A moment bootstrap for the spinless t–V model on a two-dimensional net with triangles, four-rings, pentagons and three sites per cell at n = 1/2

Spinless fermions move on an infinite two-dimensional lattice with sites A, B and C in each cell. Each cell's bonds, with the far end's cell offset in brackets, are of four types:
  α: A–B, A–B(0,1)
  β: B–C, B–C(0,1)
  γ: A–A(0,1)
  δ: A–C(1,1)
Coordination numbers are 5 for A, 4 for B, and 3 for C.

  H = Σ_bonds [−t T_ij + V q_i q_j],

with T_ij = c†_i c_j + h.c. and q_i = n_i − ½. Here t = 1 and V = 6. There are n = 1/2 fermions per site, or 3/2 per cell, and e is the ground-state energy per site. Which families of operators raise the lower bound on e most?

Bounds on e are rounded outwards (lower ones down, upper ones up), and a tiny safety margin can shift even round values. Gaps and percentages come from the rounded bounds.

For any operators O_a, the matrix ⟨O_a† O_b⟩ is positive semidefinite. The expectation values (moments) of a ground state averaged over the symmetries of H obey this. So the least energy of all symmetric moments that do, and that have the given density, is a lower bound, which a sum of squares certifies. Sites are named by position, so B10 is site B of cell (1,0). The equations of motion
  [c(A01), H] = −[c(A00) + c(B01) + c(A02) + c(B02) + c(C12)] + 6 [q(A00) + q(B01) + q(A02) + q(B02) + q(C12)] c(A01),
  [c(B01), H] = −[c(A00) + c(A01) + c(C01) + c(C02)] + 6 [q(A00) + q(A01) + q(C01) + q(C02)] c(B01),
  [c(C11), H] = −[c(A00) + c(B10) + c(B11)] + 6 [q(A00) + q(B10) + q(B11)] c(C11)
suggest which O to try.

Positive density matrices on single bonds, kept throughout, give e ≥ −5.0001. At that optimum the amplitudes g = ⟨c†_i c_j⟩ around site A have Σg² = 5 × 0.500² ≈ 1.250, above Pauli's limit ⟨n⟩(1 − ⟨n⟩) = 0.500 × 0.500 ≈ 0.250. Operators are taken from windows: those of radius 0 to 2, counted in bonds, around the sites A00 B00 B01 C01 hold 4, 10 and 22 sites. Taking as O every c_i and c†_i in the largest window gives −3.8624. With windows of radius 0, 1 and 2 this bound is −4.3334, −3.9174 and −3.8624.

Upper bounds come from trial states. Uncorrelated sites, filled at random, have energy 0. A Hartree–Fock state in a doubled cell (densities that differ by up to 0.94 on equivalent sites) gives e ≤ −2.1671. Separate strips holding 11/12 of the bonds, in matrix-product states of bond dimension 20, give e ≤ −2.1334. A gap is the distance from a lower bound to −2.1671, relative to the energy 2.1671 gained over the uncorrelated sites.

Each round now tries every remaining family and keeps the best. One-site operators fill the window of radius 2, and the others that of radius 1, which has 12 bonds. Here a pair i, j is a bond; a triple i, j, k is any three connected sites; l is two bonds from i. Adjoints are included. The 6-site ρ is the density matrix of the sites A00 B00 A01 B01 C01 C11. A ground state also has ⟨[H, O]⟩ = 0, which is tried for number-conserving O of low degree whose equation needs no new moments. Trials above a size limit were skipped. Each entry is the rise of the rounded lower bound, in percent of the distance 1.6953 from −3.8624 to the upper bound, and 0 stands for anything under 0.05.
family | new moments at first | round 1 | round 2
{n_i, c†_i c_j} | 186 | 84.6 | 1.7
c_i c_j | 32 | 18.5 | 0
q_i c_j | 262 | 82.4 | 8.6
q_i q_j | 29 | 59.0 | 1.7
c†_i c_j c_k | 970 | 0 | not tried
q_i q_j c_k | 1216 | 88.0 | kept
c_i c_j c_k | 257 | 59.0 | 3.2
c†_i c_l | 176 | 0 | 0
c_i c_l | 114 | 0 | 0
q_i c_l | 620 | 32.3 | not tried
6-site ρ | 414 | 80.2 | 3.9
⟨[H, O]⟩ = 0 | 0 | no equations | 0
Most of what {n_i, c†_i c_j} offered in round 1 is also supplied by q_i q_j c_k. Most of what 6-site ρ offered in round 1 is also supplied by q_i q_j c_k.

In the ladder each row adds to those above it. The last columns are some uncertified means at one optimum. Sums and limits use their unrounded values.
added | moments | largest matrix | seconds for this solve alone | lower bound | gap | T_ij on α | q_i q_j on α | T_ij on β | T_ij on γ | q_i q_j on γ | Σg² | Pauli's limit
bonds only | 11 | 2 | <0.1 | −5.0001 | 131% | 1.000 | −0.250 | 1.000 | 1.000 | −0.250 | 1.250 | 0.250
c_i | 61 | 22 | <0.1 | −3.8624 | 78% | 0.366 | −0.250 | 0.491 | 0.371 | −0.250 | 0.199 | 0.250
q_i q_j c_k | 1277 | 91 | 2 | −2.3699 | 9.4% | 0.244 | −0.141 | 0.326 | 0.249 | −0.004 | 0.110 | 0.250
q_i c_j | 1509 | 115 | 2 | −2.2245 | 2.6% | 0.247 | −0.171 | 0.220 | 0.172 | 0.101 | 0.090 | 0.250

From the bound −2.2245 after round 2, leaving out q_i q_j c_k costs 0.2418; q_i c_j costs 0.1454; c_i costs 0.0401.

The gap 0.0574 of the best bound splits among the terms of H by the difference of their uncertified means:
term | coefficient per site | mean in the bound | in the best trial state | part of the gap
T_ij on α bonds | −2/3 | 0.24675 | 0.20009 | 0.0311
q_i q_j on α bonds | 4 | −0.17093 | −0.22346 | −0.2101
T_ij on β bonds | −2/3 | 0.22044 | 0.12584 | 0.0631
q_i q_j on β bonds | 4 | −0.20380 | −0.22362 | −0.0793
T_ij on γ bonds | −1/3 | 0.17159 | 0.01401 | 0.0525
q_i q_j on γ bonds | 2 | 0.10126 | 0.20614 | 0.2098
T_ij on δ bonds | −1/3 | 0.42507 | 0.29907 | 0.0420
q_i q_j on δ bonds | 2 | −0.20885 | −0.23472 | −0.0517

Result: −2.2245 ≤ e ≤ −2.1671, a gap of 2.6%.